Bounds from concavity in the Hubbard model of poly(p-phenylene vinylene)

An infinite chain of C8H6 units is modelled by one π orbital on each of the sites A, B, C, D, E, F, G, L (carbon). Each cell's bonds, with the far end's cell offset in brackets, are of four types:
  α: G–L, with t = 2.6
  β: A–B, A–F, C–D, D–E, with t = 2.4
  γ: B–C, E–F, with t = 2.4
  δ: D–G, L–A(1), with t = 2.2
Coordination numbers are 3 for A and D, and 2 for B, C, E, F, G and L.

  H = −Σ_bonds t T_ij + Σ_sites (U/2) q_i²,

with T_ij = Σ_σ (c†_iσ c_jσ + h.c.) and q_i = n_i − 1. Here U = 6. Energies are in eV. There are n = 9/8 electrons per site, or 9 per cell (the neutral chain has 8 per cell, so it is doped), and e is the ground-state energy per site. What do energy bounds at other values of U prove about w = ⟨∂H/∂U⟩ per site, in any ground state at U = 6?

Bounds on e and w are rounded outwards (lower ones down, upper ones up). Gaps come from the printed numbers.

Here w = 0.125⟨q_i² on A and D⟩ + 0.25⟨q_i² on B, C, E and F⟩ + 0.125⟨q_i² on G and L⟩, averaged over equivalent terms. The ground state at U = 6 is a trial state at any other U, so e(U) ≤ e(6) + (U − 6)w. A lower bound at a larger U therefore limits w from below, and one at a smaller U from above.

Lower bounds come from Anderson's argument. In a symmetry-averaged state equivalent terms have equal means, so one cell of H − μ Σ q_i has the same mean as any cluster operator h with the same total coefficient for each type of term. That mean is at least the lowest level of h over all particle numbers, or the sum of these if several clusters share h. The equivalent sites are A ~ D, B ~ C ~ E ~ F and G ~ L. The coefficients are optimized on the sites C0 D0 G0 L0 (I) and A0 B0 C0 D0 (II), and then on A0 B0 C0 D0 E0 F0 G0 L0, there with T_ij and S_i·S_j allowed on further pairs (S_i the spin at i), in 8 s a point. Sites are named by position, so B1 is site B of cell 1. Upper bounds are from matrix-product states of bond dimension up to 56. The gap between the two is given relative to the energy that the upper bound gains over uncorrelated sites, filled at random so as to minimize just the on-site terms.

At U = 6, with sites numbered from 1 as listed, the coefficients on four sites, at μ = 2.32, round to
  h on I = −2.6 T_34 − 3.2 T_12 − 4.4 T_23 + 3.79 q_2² + 1.63 q_1² + 4.68 q_3² + 1.32 q_4² − 1.89 q_2 − 1.48 q_1 − 3.16 q_3 − 1.48 q_4.
  h on II = −6.4(T_12 + T_34)/2 − 4.8 T_23 + 2.21(q_1² + q_4²)/2 + 10.37(q_2² + q_3²)/2 − 2.75(q_1 + q_4)/2 − 7.8(q_2 + q_3)/2.
With 0, 1, 2, … electrons the lowest levels are about 19.43, 7.26, −2.22, −6.41, −9.832, −9.828, −8.96, −3.89, 3.41 on I; 23.13, 8.41, −3.01, −7.30, −10.957, −10.956, −10.25, −5.39, 2.03 on II. The proved minima give e ≥ [−9.8320 − 10.9569 + 2.32]/8 ≥ −2.309.

At U = 12, the coefficients on four sites, at μ = 3.7, round to
  h on I = −2.6 T_34 − 3.21 T_12 − 4.4 T_23 + 7.01 q_2² + 3.88 q_1² + 9.06 q_3² + 2.94 q_4² − 3.6 q_2 − 2.63 q_1 − 5.27 q_3 − 2.13 q_4.
  h on II = −6.39(T_12 + T_34)/2 − 4.8 T_23 + 4.99(q_1² + q_4²)/2 + 20.12(q_2² + q_3²)/2 − 3.8(q_1 + q_4)/2 − 12.17(q_2 + q_3)/2.
The levels are about 36.52, 18.63, 5.44, −1.36, −6.851, −6.843, −5.43, 0.19, 9.26 on I; 41.08, 19.54, 3.32, −2.52, −7.598, −7.598, −6.42, −0.74, 9.14 on II. The proved minima give e ≥ [−6.8511 − 7.5976 + 3.7]/8 ≥ −1.344.

The table's other lower bounds, including all those on 8 sites, come from separate certificates that are not shown. Unless stated otherwise, what follows uses the better lower bound in each row.
U | lower bound, 4 sites | lower bound, 8 sites | upper bound | uncorrelated sites | gap
0 | −3.629 | −3.199 | – | – | –
1.5 | −3.262 | −2.833 | – | – | –
3 | −2.920 | −2.497 | −2.412 | 0.188 | 3.3%
4.5 | −2.602 | −2.189 | – | – | –
6 | −2.309 | −1.908 | −1.819 | 0.375 | 4.1%
9 | −1.788 | −1.418 | – | – | –
12 | −1.344 | −1.006 | −0.917 | 0.750 | 5.3%
18 | −0.618 | −0.340 | – | – | –
24 | −0.025 | 0.208 | – | – | –

The chords from U = 6 are:
  to 0: w ≤ (−1.819 + 3.199)/6 ≤ 0.230
  to 1.5: w ≤ (−1.819 + 2.833)/4.5 ≤ 0.226
  to 3: w ≤ (−1.819 + 2.497)/3 ≤ 0.226
  to 4.5: w ≤ (−1.819 + 2.189)/1.5 ≤ 0.247
  to 9: w ≥ (−1.418 + 1.819)/3 ≥ 0.133
  to 12: w ≥ (−1.006 + 1.819)/6 ≥ 0.135
  to 18: w ≥ (−0.340 + 1.819)/12 ≥ 0.123
  to 24: w ≥ (0.208 + 1.819)/18 ≥ 0.112
So 0.135 ≤ w ≤ 0.226, from U = 12 and 1.5. The trial state has 0.180 (uncertified). With four sites the range is 0.100 to 0.302. The short chord to 9 is not the best, and over so small a step the gap 0.089 amounts to 0.030 in w.

At U = 3 the best chords go to 6 and 0: w ≥ (−1.908 + 2.412)/3 ≥ 0.168 and w ≤ (−2.412 + 3.199)/3 ≤ 0.263, against 0.216 in the trial state.
At U = 12 the best chords go to 18 and 6: w ≥ (−0.340 + 0.917)/6 ≥ 0.096 and w ≤ (−0.917 + 1.908)/6 ≤ 0.166, against 0.126 in the trial state.
Thus w falls by at least 0.002 from U = 3 to 12. Concavity also fills in the table: e(7.5) is at least the average of −1.908 and −1.418, so at least −1.663, and at most −1.819 + 1.5 × (0.226) ≤ −1.480 eV.